Singlet or triplet? The valence electrons of CS at 2.75 Å

CS, with its nuclei 2.75 Å apart along z. We keep 10 electrons in 8 localized RHF/cc-pVDZ orbitals, and freeze the other 12. Filled in the mean field: 1 = s(S), 2 = s(C), 3 = pz(C), 4 = px(S), 5 = py(S). Empty: 6 = px(C), 7 = py(C), 8 = pz(S).
H = Σ h_pq E_pq + ½ Σ (pq|rs) (E_pq E_rs − δ_qr E_ps), where E_pq = a†_p↑ a_q↑ + a†_p↓ a_q↓. It is defined by its integrals rounded to whole millihartree, with h_pq = h_qp and (pq|rs) = (qp|rs) = (rs|pq). Only the (pq|pq) of at least 1 and the others of size 15 or more are shown.
h11 = −3856, h22 = −3449, h33 = −3151, h44 = −3263, h55 = −3263, h66 = −3081, h77 = −3081, h88 = −3339, h12 = −15, h13 = −76, h18 = 161, h23 = −192, h28 = −59, h38 = 93, h46 = 24, h57 = 24
(11|11) = 526, (11|22) = 191, (11|33) = 220, (11|44) = 470, (11|55) = 470, (11|66) = 187, (11|77) = 187, (11|88) = 453, (22|22) = 578, (22|33) = 522, (22|44) = 191, (22|55) = 191, (22|66) = 569, (22|77) = 569, (22|88) = 255, (33|33) = 511, (33|44) = 214, (33|55) = 214, (33|66) = 497, (33|77) = 497, (33|88) = 278, (44|44) = 462, (44|55) = 411, (44|66) = 189, (44|77) = 186, (44|88) = 399, (55|55) = 462, (55|66) = 186, (55|77) = 189, (55|88) = 399, (66|66) = 604, (66|77) = 543, (66|88) = 247, (77|77) = 604, (77|88) = 247, (88|88) = 440
(12|12) = 1, (13|13) = 9, (14|14) = 102, (15|15) = 102, (16|16) = 1, (17|17) = 1, (18|18) = 94, (23|23) = 107, (24|24) = 1, (25|25) = 1, (26|26) = 116, (27|27) = 116, (28|28) = 19, (34|34) = 3, (35|35) = 3, (36|36) = 27, (37|37) = 27, (38|38) = 61, (45|45) = 25, (46|46) = 6, (47|47) = 1, (48|48) = 24, (56|56) = 1, (57|57) = 6, (58|58) = 24, (67|67) = 31, (68|68) = 6, (78|78) = 6
(11|23) = 38, (11|38) = −80, (11|46) = −31, (11|57) = −31, (22|18) = −39, (22|28) = 41, (22|38) = 111, (22|46) = 33, (22|57) = 33, (33|18) = −42, (33|28) = 28, (33|38) = 94, (33|46) = 25, (33|57) = 25, (44|23) = 35, (44|38) = −65, (44|46) = −29, (44|57) = −24, (55|23) = 35, (55|38) = −65, (55|46) = −24, (55|57) = −29, (66|18) = −35, (66|28) = 41, (66|38) = 105, (66|46) = 35, (66|57) = 30, (77|18) = −35, (77|28) = 41, (77|38) = 105, (77|46) = 30, (77|57) = 35, (88|23) = 42, (88|38) = −53, (88|46) = −17, (88|57) = −17
(13|18) = −28, (23|28) = 32, (28|38) = 17, (38|46) = 15, (38|57) = 15

Is the singlet or the triplet lower? Prove the answer, and then bound their gap from both sides. The answer is for this Hamiltonian, not the real molecule. The exact low levels and their states were computed first, by diagonalization. No proof relies on them, but they were used to pose the problem, and help to choose where to start, which bounds to try or keep and when to stop. A ket such as |22u2d0ud⟩ is the normalized, spin-adapted configuration with those occupations n1, n2, …, where u and d are single electrons that raise and lower the running spin by ½ (Condon–Shortley phases, creators in orbital order). Numbers are shown rounded, so 0.00 need not be exactly zero, and bounds are rounded outwards. Any number whose inputs aren't all shown comes from unrounded values, and a list of the lowest or largest may stop within a tie.

Setting up
¹E₁ ≤ ¹E₂ ≤ … are the levels of H on the 1176 singlet configurations of 10 electrons.
Measure energies from ⟨22u2d0ud|H|22u2d0ud⟩ = −19778. The mean field of |22u2d0ud⟩, F_pq = h_pq + Σ_r n_r [(pq|rr) − ½(pr|rq)], has F11 = −884, F22 = −693.5, F33 = −159, F44 = −398.5, F55 = −230.5, F66 = 126.5, F77 = −99.5, F88 = −163.5, F12 = −23.5, F13 = −48.5, F38 = 89 and F46 = 13, with the rest at most 6.5 in size.
The lowest diagonal energies:
  |22u2d0ud⟩ at 0, |22ud2u0d⟩ at 0, |22u2du0d⟩ at 0.5, |22ud20ud⟩ at 0.5, |22222000⟩ at 21
³E₁ ≤ ³E₂ ≤ … are the levels of H on the 1512 triplet configurations of 10 electrons.
The lowest diagonal energies:
  |22u22u00⟩ at −30
  ⟨22u220u0|H|22u220u0⟩ = F55 − F88 + ½(55|55) + ½(88|88) − (55|88) − 1.5(35|35) − ½(37|37) + ½(58|58) − 1.5(78|78) = −230.5 + 163.5 + ½·462 + ½·440 − 399 − 1.5·3 − ½·27 + ½·24 − 1.5·6 = −30 (pz(S) → py(S))
  |22u2ud0u⟩ at −14, |22uu20du⟩ at −14

Second-order estimates
A configuration with coupling r that lies Δ higher should lower a state by the gain √(Δ²/4 + r²) − Δ/2 ≈ r²/Δ. Summed gains steer the work but prove nothing:
  ¹E₁ from |22u2d0ud⟩: 0 − 61 for |2222u0d0⟩ (r = −133, Δ = 228) − 17 for |20u2d2ud⟩ (r = 116, Δ = 778) − 7.8 for |22222000⟩ (r = −15, Δ = 21) − 19 for the rest = −105
  ³E₁ from |22u2d0uu⟩: −12 − 51.7 for |2222u0u0⟩ (r = 120.2, Δ = 228) − 27.6 for |22u2u0du⟩ (r = 28.9, Δ = 2.7) − 17 for |20u2d2uu⟩ (r = 116, Δ = 778) − 32 for the rest = −140

So try to prove ³E₁ − ¹E₁ < 0, which takes an upper bound on ³E₁ and a lower bound on ¹E₁.

A trial state for ³E₁
Let ψ be the normalized lowest state in a trial space of selected configurations, with the mean μ (an upper bound), the residual r = (H − μ)ψ and the variance σ² = |r|². Select |22u2d0uu⟩. Then μ = −12.0 and σ² = 36400. Each addition cancels its share of σ², but brings new residuals.
Candidates to add:
  |2222u0u0⟩ (pz(S) → pz(C)): r = 120, Δ = 228, gain 52, share 40%
  |22u2200u⟩: r = 29.7, Δ = 184, gain 4.7, share 2%
  |22u2u0ud⟩: r = 30, Δ = 56, gain 13, share 2.5%
  |22u2u0du⟩: r = 29, Δ = 2.7, gain 28, share 2%
  |22uu2d0u⟩: r = −4.3, Δ = 2.7, gain 3.2, share 0.05%
  |20u2d2uu⟩ (s(C)² → px(C)²): r = 116, Δ = 778, gain 17, share 37%
  |u222d0uu⟩: r = 47, Δ = 913.5, gain 2.4, share 6%
This step's goal is to bring the upper bound on ³E₁ below −127.9. Steps of up to six configurations were tried, but the best of each size falls short of that, so settle for a smaller one. Add |2222u0u0⟩, |22u2200u⟩, |22u2u0ud⟩ and |20u2d2uu⟩, the best four of these for μ. Then μ = −109.7 and σ² = 18000. Choosing by gain gives μ = −108.6, σ² = 18600. Choosing by share gives μ = −109.6, σ² = 16700.
Candidates to add:
  |2022u2u0⟩ (s(C)² pz(S) → pz(C) px(C)²): r = −0.55·116 − 0.083·128 = −74, Δ = 1137, gain 4.8, share 30%
  |2022u0u2⟩ (s(C)² → pz(C) pz(S)): r = −0.55·37 − 0.62·22.6 − 0.55·19 + 0.083·6.4 = −44, Δ = 1031, gain 1.9, share 11%
  |20u2u2ud⟩: r = 0.55·116 − 0.083·30 = 61, Δ = 932, gain 4.0, share 21%
  |u222u0ud⟩ (s(S) → pz(C)): r = 0.55·43 + 0.55·42 − 0.62·2.4 = 45, Δ = 910, gain 2.2, share 11%
This step's goal is to bring the upper bound on ³E₁ below −121.9. Steps of fewer configurations were tried first, but the best of each size falls short of that. Add |2022u2u0⟩, |20u2u2ud⟩ and |u222u0ud⟩, the best three of these for μ. Then μ = −123.67 and σ² = 6580.

A lower bound on ¹E₁
The bootstrap bounds an operator from below by writing it, at fixed electron number and spin, as a constant plus spin-summed squares |O|² = O†O of combinations of aa, a†a† or a†a (the P, Q and G conditions). Its certificates are checked exactly but not printed. The bootstrap of H itself gives ¹E₁ ≥ −177. Below, P†_pq creates a normalized singlet pair. In |22u2d0ud⟩ the squares add up to 177, with 75 from densities, 17 from spin densities, 83 from hole pairs and the rest from electron pairs. That includes 47 from 66|P†_58 − 0.7P†_35 − 0.3P†_15 − 0.3P†_25 + …|² and 35 from 90|n6 + (n7 − 1) + 0.9(n2 − 2) + 0.8(n3 − 1) + 0.8E_38 + …|².

Now ³E₁ − ¹E₁ ≤ −123.6 + 177 = 53.4. To second order ³E₁ ≈ −133.3 and ¹E₁ ≈ −105, which are 10 and 72 from their bounds.

A trial state for ¹E₁
Select |22u2d0ud⟩. Then μ = 0.0 and σ² = 39400.
Candidates to add:
  |22222000⟩: r = −15, Δ = 21, gain 7.8, share 0.6%
  |2222u0d0⟩: r = −133, Δ = 228, gain 61, share 45%
  |22u2200d⟩: r = 32.53, Δ = 294, gain 3.6, share 3%
  |20u2d2ud⟩: r = 116, Δ = 778, gain 17, share 34%
  |u222d0ud⟩: r = 47, Δ = 913.5, gain 2.4, share 6%
Add |2222u0d0⟩, |22u2200d⟩ and |20u2d2ud⟩, the best three of these for μ. Then μ = −78.7 and σ² = 17600. Choosing by gain gives μ = −76.0, σ² = 19000. Choosing by share gives μ = −76.9, σ² = 15800.

Looking for a gap above ¹E₁
The exact ¹E₂ is within 20 of ¹E₁, too close for a useful gap. So give up on Temple's bound for ¹E₁.

A lower bound on ³E₁
The bootstrap of H itself gives ³E₁ ≥ −181. In |22u2d0uu⟩ the squares add up to 169, with 68 from densities, 26 from spin densities, 60 from hole pairs and the rest from electron pairs. That includes 35 from 78|(n7 − 1) + n6 + 0.9(n2 − 2) + 0.9(n3 − 1) + 0.8E_38 + …|² and 29 from 381|P†_22 + 0.3P†_66 + 0.3P†_77 + 0.3P†_33 + …|².

Improving the trial state for ¹E₁
Candidates to add:
  |22222000⟩: r = −0.90·15 + 0.40·1.4 − 0.11·1.4 = −13, Δ = 100, gain 1.7, share 1%
  |22u2u0dd⟩: r = 0.40·189 − 0.90·14 + 0.11·44 = 68, Δ = 179, gain 23, share 26%
  |2202u0d2⟩: r = 0.401·61 + 0.90·7.1 − 0.11·30 = 27.6, Δ = 298, gain 2.5, share 4%
  |2022u2d0⟩: r = 0.4007·116 + 0.122·140.7 = 63.65, Δ = 1118, gain 3.6, share 23%
  |2022u0d2⟩: r = 0.90·22.6 + 0.40·19 − 0.12·6.4 = 27.2, Δ = 1012, gain 0.73, share 4%
  |u222d0ud⟩: r = 0.90·47 + 0.40·21 − 0.11·0.71 = 51, Δ = 992, gain 2.6, share 15%
Add all but |2202u0d2⟩, the best five of these for μ. Then μ = −125.69 and σ² = 12300. Choosing by gain gives μ = −125.2, σ² = 13400. Choosing by share gives μ = −123.3, σ² = 11800.
The largest |r| are 64 on |20u2u2dd⟩, 39 on |u222u0dd⟩ and 30 on |22220020⟩. Totals above each cut:
  above 30: three configurations, gain 6.3, share 53%
  above 20: six configurations, gain 8.3, share 63%
  above 10: 22 configurations, gain 13, share 91%
  above 5: 33 configurations, gain 14, share 95%
Add all above 10, which takes the trial space from nine to 31 configurations. Then μ = −140.0 and σ² = 2010.

Result
³E₁ lies in [−181, −123.6] and ¹E₁ lies in [−177, −140]. So the difference, ³E₁ − ¹E₁, is between −181 + 140 = −41 and −123.6 + 177 = 53.4, or in [−1.2, 1.5] eV. Diagonalization gives ³E₁ − ¹E₁ = 12 (computed). The bounds leave the question open.